Proving the ground-state spin of the complete graph on 6 sites as a hopping varies

The six sites have one orbital each, and the 15 bonds are 1–2–3–4–5–6, 1–3, 1–4, 1–5, 1–6, 2–4, 2–5, 2–6, 3–5, 3–6 and 4–6. The Hamiltonian is H = −t Σ hᵢⱼ + U Σ nᵢ↑nᵢ↓, where hᵢⱼ = Σσ (c†ᵢσ cⱼσ + h.c.) hops along a bond. Here t = 1 and U = 4, so energies are in units of t.

Let H(λ) be this Hamiltonian with the hopping on 2–3, 2–4, 2–5, 2–6, 3–4, 3–5 and 3–6 multiplied by λ. E(S) is the finite model's lowest energy with six electrons and total spin S. Which spin is lowest at each point of 0.4 ≤ λ ≤ 1?

Lower bounds are rounded down, intervals where the spin is proved are rounded inwards, and those that contain a crossing outwards. Percentages come from the printed intervals.

Values on a grid prove nothing in between, but each E is a minimum of functions linear in λ, and so is concave. It therefore lies above the chord through any two lower bounds, between their points, and below the straight line ⟨H(λ)⟩ of any one trial state, whose slope is that state's hopping energy on the scaled bonds per unit λ. The lower bounds below come from verified Cholesky factorizations (the numbers of multiplets are 175 for S = 0 and 189 for S = 1; 0.2 s in all), and the lines from the lowest state at each point, rounded upwards.

λ | E(0) ≥ | line above E(0) | E(1) ≥ | line above E(1) | other spins ≥
0.4 | −2.9152 | −2.8417 − 0.1835λ | −3.0069 | −2.9621 − 0.1117λ | −2.6567
0.6 | −3.0182 | −2.5042 − 0.8565λ | −3.0768 | −2.7245 − 0.587λ | −2.7811
0.75 | −3.1860 | −2.1514 − 1.3793λ | −3.1911 | −2.4906 − 0.9338λ | −2.9020
0.761 | −3.2014 | −2.1228 − 1.4172λ | −3.2015 | −2.472 − 0.9585λ | −2.9118
0.8 | −3.2593 | −2.0189 − 1.5503λ | −3.2406 | −2.4044 − 1.045λ | −2.9475
1 | −3.6347 | −1.4349 − 2.1996λ | −3.4918 | −1.0798 − 2.4119λ | −3.1561

The lines above E(0) from λ = 0.8 and 1 meet at λ ≈ 0.89943, at a height of −3.4133. The nearest rival chord, under E(1), is at −3.3655 there and clears both ends too, so S = 0 on that whole interval. Between λ = 0.8 and 0.761, the chord under E(1) minus the line −2.0189 − 1.5503λ above E(0) goes from 0.01854 to −0.0028217, which gives S = 0 from 0.8 down to 0.767. The points were chosen one at a time, each near the middle of a long stretch that was still open. Using every interval's chords and the lines from its two ends, they decide this much:

point added | proved | share of the range left open
0.4 and 1 | S = 1 on (0.4, 0.484); S = 0 on (0.898, 1) | 69%
0.6 | S = 1 on (0.4, 0.661); S = 0 on (0.878, 1) | 36%
0.8 | S = 1 on (0.4, 0.694); S = 0 on (0.775, 1) | 14%
0.75 | S = 1 on (0.4, 0.7593); S = 0 on (0.7635, 1) | 0.70%
0.761 | S = 1 on (0.4, 0.76103); S = 0 on (0.76151, 1) | 0.080%

The triplet and the singlet cross somewhere in 0.76103 ≤ λ ≤ 0.76151. At λ = 0.761 their lines' slopes are −0.9585 and −1.4172, so raising λ favours the singlet.